Building Bazley's bound for ¹Ag, ³B₃u and ¹B₃u in He₄⁶⁺ (R × 5R/4 rectangle, R = 1.25 bohr)

Two electrons move in the continuum around fixed nuclei: He(1), He(2), He(3) and He(4) go round a rectangle, whose side He(1)–He(2) is R and whose side He(2)–He(3) is 5R/4, where R = 1.25. In atomic units Ĥ = h₁ + h₂ + 1/r₁₂, with h = −∇²/2 − 2/r_He(1) − 2/r_He(2) − 2/r_He(3) − 2/r_He(4). Energies omit the nuclear repulsion, 2·4/1.25 + 2·4/1.5625 + 2·4/2.001 ≈ 15.518. The point group is D2h, with He(1) at (−0.78, −0.63, 0), He(2) at (−0.78, 0.63, 0), He(3) at (0.78, 0.63, 0) and He(4) at (0.78, −0.63, 0). In each of the sectors ¹Ag (totally symmetric), ³B₃u (transforming like x) and ¹B₃u, the levels are E₀ ≤ E₁ ≤ …, with each multiplet counted once. Which configurations carry the lower bound on E₀?

Bounds are rounded outwards (lower ones down, upper ones up). Gaps and percentages come from the printed numbers.

The states of h below −1.51 are counted by the eigenvalues above 1 of its Birman–Schwinger kernel. Expanding that in 2024 Sturmians, with a bound on the rest, shows that eigenvalue number 29 is at most 0.974, so there are only 28: 7×ag + 5×b₃u + 5×b₂u + 2×b₁g + 4×b₁u + 2×b₂g + 2×b₃g + au. Gaussian orbitals |i⟩ approximate those, and 2×b₂u + 2×b₃u + 3×ag + b₂g + b₃g more, marked °, allow for correlation. Bounds on their residuals prove h ≥ Σ eᵢ|i⟩⟨i| − 1.51(1 − P), where P projects on all 37. These are the main ones used below, with their radius about the centre of charge and their e:

orbital | √⟨r²⟩ | e
1ag | 1.01 | −6.702
1b₃u | 1.17 | −5.839
1b₂u | 1.21 | −5.344
1b₁g | 1.32 | −4.554
1b₁u | 1.4 | −3.954
2ag | 1.6 | −3.498
3ag | 1.8 | −3.201
1b₂g | 1.8 | −2.976
2b₃u | 2.3 | −2.725
5ag | 3.0 | −2.012
5b₃u | 3.9 | −1.611
8ag° | 2.5 | −1.101
7b₃u° | 2.6 | −0.689

Without repulsion a configuration has its bare energy, the sum of its e. A state with an electron outside P is only known to lie above −6.702 − 1.51 = −8.212, a ceiling on every bound from these orbitals. Bazley's projection restores part of the repulsion: by Cauchy–Schwarz, 1/r₁₂ is at least the operator that is (Q r₁₂ Q)⁻¹ on a set Q of configurations and 0 elsewhere, so that replacement lowers every level. A bound is set either by an eigenvalue of the matrix inside Q or by something left outside. Q starts from the lowest configuration. Each later step adds the lowest one outside if that holds the bound down, and otherwise the one that gains most at that step. The first few give a certificate: with their bare energies D on a diagonal and a rounded matrix M ≥ Q r₁₂ Q, completing squares in D + M⁻¹ − x leaves as many negative ones as there are eigenvalues below x. That is done with the exact M⁻¹ and shown rounded, without terms under 0.0005, and rounding M and x can leave it a little below the table's row for the same configurations. The conclusions use each table's last row, and not these short certificates.

¹Ag has 10·11/2 (ag⊗ag) + 7·8/2 (b₃u⊗b₃u) + 7·8/2 (b₂u⊗b₂u) + 2·3/2 (b₁g⊗b₁g) + 4·5/2 (b₁u⊗b₁u) + 3·4/2 (b₂g⊗b₂g) + 3·4/2 (b₃g⊗b₃g) + 1·2/2 (au⊗au) = 137 configurations. From above, 128 correlated Gaussians give −12.5092, which leaves 0.8948 to recover from bare (1ag)².

added to Q | its bare energy | bound set by | E₀ ≥ | recovered
(1ag)² | −6.702 − 6.702 = −13.404 | Q's matrix | −12.643 | 85.0%
(1b₃u)² | −5.839 − 5.839 = −11.678 | Q's matrix | −12.617 | 88.0%
(1b₂u)² | −5.344 − 5.344 = −10.688 | Q's matrix | −12.599 | 90.0%
1ag 2ag | −6.702 − 3.498 = −10.200 | Q's matrix | −12.585 | 91.5%
1ag 3ag | −6.702 − 3.201 = −9.903 | Q's matrix | −12.578 | 92.3%
(1b₁u)² | −3.954 − 3.954 = −7.908 | Q's matrix | −12.574 | 92.8%
(1b₁g)² | −4.554 − 4.554 = −9.108 | Q's matrix | −12.571 | 93.1%
all 137 |  | Q's matrix | −12.538 | 96.8%

For the first three, with x = −12.6:

rows of M | rows of M⁻¹, to four decimals | diagonal of D + M⁻¹ − x
1.314  −0.336  −0.238 | 0.8335  0.1896  0.1323 | 0.0295
−0.336  1.510  −0.047 | 0.1896  0.7060  0.0500 | 1.6280
−0.238  −0.047  1.567 | 0.1323  0.0500  0.6598 | 2.5718

The quadratic form is about 2.572(v₃ + 0.051v₁ + 0.019v₂)² + 1.627(v₂ + 0.115v₁)² + 0.0012v₁². Outside Q nothing is below 1ag 2ag at −10.200, so E₀ ≥ −12.6, against the table's −12.599.

³B₃u has 10·7 (ag⊗b₃u) + 7·2 (b₂u⊗b₁g) + 4·3 (b₁u⊗b₂g) + 3·1 (b₃g⊗au) = 99 configurations. From above, 128 correlated Gaussians give −11.9192, which leaves 0.6218 to recover from bare 1ag 1b₃u.

added to Q | its bare energy | bound set by | E₀ ≥ | recovered
1ag 1b₃u | −6.702 − 5.839 = −12.541 | Q's matrix | −11.973 | 91.3%
1b₃u 2ag | −5.839 − 3.498 = −9.337 | Q's matrix | −11.953 | 94.6%
1b₂u 1b₁g | −5.344 − 4.554 = −9.898 | Q's matrix | −11.948 | 95.4%
1ag 2b₃u | −6.702 − 2.725 = −9.427 | Q's matrix | −11.945 | 95.9%
1b₃u 5ag | −5.839 − 2.012 = −7.851 | Q's matrix | −11.941 | 96.5%
1b₃u 8ag° | −5.839 − 1.101 = −6.940 | Q's matrix | −11.938 | 97.0%
1ag 7b₃u° | −6.702 − 0.689 = −7.391 | Q's matrix | −11.937 | 97.1%
all 99 |  | Q's matrix | −11.927 | 98.7%

For the first three, with x = −11.949:

rows of M | rows of M⁻¹, to four decimals | diagonal of D + M⁻¹ − x
1.760  −0.377  −0.185 | 0.5987  0.1147  0.0563 | 0.0067
−0.377  1.966  0.002 | 0.1147  0.5306  0.0103 | 3.1426
−0.185  0.002  1.964 | 0.0563  0.0103  0.5145 | 2.5655

The quadratic form is about 3.143(v₂ + 0.037v₁ + 0.003v₃)² + 2.565(v₃ + 0.022v₁)² + 0.0013v₁². Outside Q nothing is below 1ag 2b₃u at −9.427, so E₀ ≥ −11.949, against the table's −11.948.

¹B₃u has 10·7 (ag⊗b₃u) + 7·2 (b₂u⊗b₁g) + 4·3 (b₁u⊗b₂g) + 3·1 (b₃g⊗au) = 99 configurations. From above, 128 correlated Gaussians give −11.4310, which leaves 1.1100 to recover from bare 1ag 1b₃u.

added to Q | its bare energy | bound set by | E₀ ≥ | recovered
1ag 1b₃u | −6.702 − 5.839 = −12.541 | Q's matrix | −11.621 | 82.9%
1b₂u 1b₁g | −5.344 − 4.554 = −9.898 | Q's matrix | −11.586 | 86.0%
1ag 2b₃u | −6.702 − 2.725 = −9.427 | Q's matrix | −11.570 | 87.5%
1b₃u 3ag | −5.839 − 3.201 = −9.040 | Q's matrix | −11.559 | 88.5%
1ag 7b₃u° | −6.702 − 0.689 = −7.391 | Q's matrix | −11.554 | 88.9%
1ag 5b₃u | −6.702 − 1.611 = −8.313 | Q's matrix | −11.546 | 89.6%
1b₁u 1b₂g | −3.954 − 2.976 = −6.930 | Q's matrix | −11.542 | 90.0%
all 99 |  | Q's matrix | −11.498 | 94.0%

For the first three, with x = −11.571:

rows of M | rows of M⁻¹, to four decimals | diagonal of D + M⁻¹ − x
1.087  −0.278  −0.222 | 0.9914  0.2062  0.0916 | 0.0214
−0.278  1.325  0.026 | 0.2062  0.7978  0.0107 | 2.4708
−0.222  0.026  2.345 | 0.0916  0.0107  0.4350 | 2.5790

The quadratic form is about 2.579(v₃ + 0.036v₁ + 0.004v₂)² + 2.471(v₂ + 0.083v₁)² + 0.0010v₁². Outside Q nothing is below 1b₃u 2ag at −9.337, so E₀ ≥ −11.571, against the table's −11.570.

Taking out of the full Q every configuration with an orbital of one symmetry lowers the bounds by:

orbitals | ¹Ag | ³B₃u | ¹B₃u
ag | 0.866 (to bare (1ag)²) | 0.614 (to bare 1ag 1b₃u) | 1.043 (to bare 1ag 1b₃u)
b₃u | 0.034 | 0.614 (to bare 1ag 1b₃u) | 1.043 (to bare 1ag 1b₃u)
b₂u | 0.024 | 0.007 | 0.042
b₁g | 0.004 | 0.007 | 0.042
b₁u | 0.005 | 0.002 | 0.009
b₂g | 0.001 | 0.002 | 0.009
b₃g | 0.001 | under 0.001 | under 0.001
au | under 0.001 | under 0.001 | under 0.001

The full bounds took 43 s. In the vector that attains each (uncertified), the slack comes from the projected repulsion and from replacing h by e. Those two parts reach from the unrounded bound up to that vector's own true energy, and so need not add up to the gap to the Gaussians' upper bound. That gap is also given relative to the ionization energy (the ion's ground energy, from a separate trial function, less this level's upper bound: −6.701 + 12.509 = 5.808 for ¹Ag, −6.701 + 11.919 = 5.218 for ³B₃u, −6.701 + 11.431 = 4.730 for ¹B₃u).

sector | leading weights | true − projected repulsion | ⟨h₁ + h₂⟩ − bare | gap
¹Ag | (1ag)² 0.974, (1b₃u)² 0.017, (1b₂u)² 0.0034 | 0.8417 − 0.8103 = 0.0314 | 0.0026 | 0.0288 (0.50%)
³B₃u | 1ag 1b₃u 0.996, 1b₃u 2ag 0.0017, 1b₂u 1b₁g 0.00059 | 0.6084 − 0.6037 = 0.0047 | 0.0031 | 0.0078 (0.15%)
¹B₃u | 1ag 1b₃u 0.984, 1b₂u 1b₁g 0.0088, 1ag 2b₃u 0.0027 | 1.0730 − 0.9949 = 0.0781 | 0.0035 | 0.0670 (1.4%)